Lower bounds from smaller clusters, for charges (+3, +4, −3, −3) of masses (3, 2, 1, 1) in a plane

Four point charges move in a continuous plane, with H = Σ pᵢ²/2mᵢ + Σᵢ<ⱼ qᵢqⱼ/rᵢⱼ and ħ = 1. Particles 1 to 4 have charges +3, +4, −3, −3 and masses 3, 2, 1, 1. E is the bottom of the spectrum, at zero total momentum, with identical particles symmetric in space. Labels such as 13 name groups of particles. Bound E by splitting H.

Bounds are rounded outwards (lower ones down, upper ones up), with each ν in the sums over pairs rounded down. Gaps, and percentages of them, come from the printed numbers.

If H is split into pieces, E is at least the sum of their ground energies. An attraction −g/r with kinetic energy νk²/2, where the momentum k is conjugate to the separation, has the ground energy −2g²/ν. An isolated pair has ν = 1/mᵢ + 1/mⱼ:
attracting pairs | g | ν | energy alone
13, 14 | 9 | 4/3 | −121.5
23, 24 | 12 | 1.5 | −192

Drop the repulsions (12, 34) and divide each particle's kinetic energy equally among its attractions. Rounded down, the pairs get ν₁₃ = ν₁₄ = 2/3; ν₂₃ = ν₂₄ = 0.75, so E ≥ −2[2 × 81/(2/3) + 2 × 144/0.75] = −1254.0. Better, particle 1 gives 0.5 to 13 and 0.5 to 14; 2 gives 0.5 to 23 and 0.5 to 24; 3 gives 0.44 to 13 and 0.56 to 23; 4 gives 0.44 to 14 and 0.56 to 24. Then ν₁₃ = ν₁₄ = 0.6066; ν₂₃ = ν₂₄ = 0.81, and E ≥ −2[2 × 81/0.6066 + 2 × 144/0.81] ≥ −1245.3.

At zero total momentum p₁ can be eliminated, and any combination Σcₙpₙ with cⱼ − cᵢ = 1 (and c₁ = 0) is conjugate to the separation of i and j. A semidefinite program picks
k₁₃ = 0.467p₂ + p₃ + 0.31p₄, ν₁₃ = 0.869
k₁₄ = 0.467p₂ + 0.31p₃ + p₄, ν₁₄ = 0.869
k₂₃ = −0.446p₂ + 0.554p₃ − 0.163p₄, ν₂₃ = 1.138
k₂₄ = −0.446p₂ − 0.163p₃ + 0.554p₄, ν₂₄ = 1.138
To three decimals, Σνk² is 0.832p₂² + 1.332p₃² + 1.332p₄² + 0.666p₂·p₃ + 0.666p₂·p₄ + 0.667p₃·p₄, and twice the kinetic energy is 0.833p₂² + 1.333p₃² + 1.333p₄² + 0.667p₂·p₃ + 0.667p₂·p₄ + 0.667p₃·p₄. Unrounded, the latter minus the former is positive semidefinite. So E ≥ −2[2 × 81/0.869 + 2 × 144/1.138] ≥ −879.0.

A triple can also keep part of a repulsion. Each takes a positive part of the kinetic form, which fixes its three ν (rounded here, with their shares of the isolated values; the rest of each is spent in triples that lack that pair). Its energy is at least inf (hφ)/φ for its Hamiltonian h and any φ > 0 (Barta). Here log φ is a polynomial of 255 terms in compactified distances, and Bernstein expansions verify the infimum. With optimized shares:
134: potential −1.89/r₁₃ − 1.89/r₁₄ + 2.16/r₃₄, with ν₁₃ = 0.2323 (17%), ν₁₄ = 0.2323 (17%), ν₃₄ = 0.0524 (2.6%). Its pair 13 alone would have −30.75, and the triple is above −34.39.
234: potential −5.88/r₂₃ − 5.88/r₂₄ + 6.84/r₃₄, with ν₂₃ = 0.6469 (43%), ν₂₄ = 0.6469 (43%), ν₃₄ = 0.2198 (11%). Its pair 23 alone would have −106.9, and the triple is above −116.19.
123 (and likewise 124): potential −7.11/r₁₃ − 6.12/r₂₃ + 6/r₁₂, with ν₁₃ = 0.9909 (74%), ν₂₃ = 0.8108 (54%), ν₁₂ = 0.1275 (15%). Its pair 13 alone would have −102.0, and the triple is above −128.46.
So E ≥ −34.39 − 116.19 − 2 × 128.46 ≥ −407.5.

From above, 200 correlated Gaussians give E ≤ −349.0, in ball arithmetic. Relative to that energy:
pieces | E ≥ | gap | seconds
pairs, equal shares | −1254.0 | 259% | –
pairs, tuned shares | −1245.3 | 257% | –
pairs, mixed momenta | −879.0 | 152% | 0.02
triples | −407.5 | 17% | 150
Thus −407.5 ≤ E ≤ −349.0, from the row for triples. Triples close 89% of the gap that pairs leave.

The rest is uncertified. The triples' own trial energies add up to −402.2, so up to about 9.1% of their gap comes from bounding them, and the rest from the splitting. With the repulsions dropped, the best triples would give about −834. In the Gaussian state the repulsion is 149 (12) and 122 (34), or 51% of the pairs' gap of 530.0. Each triple's mean in that state exceeds its bound. The last column is the loss, relative to |E|, of the best splitting without that triple and its copies.
triple | mean | excess, over all copies | loss without it
134 | −23.26 | 11.13 | 0.97%
234 | −94.41 | 21.78 | 16%
123 (×2) | −115.70 | 25.52 | 68%

The relaxations' optimal ⟨1/r⟩, beside the Gaussian state's:
pairs | coupling | pairs' optimum | triples' optimum | Gaussians
12 | +12 | dropped | 12 | 12.4
13, 14 | −9 | 41.4 | 24 | 20.7
23, 24 | −12 | 42.2 | 25 | 24.8
34 | +9 | dropped | 10 | 13.5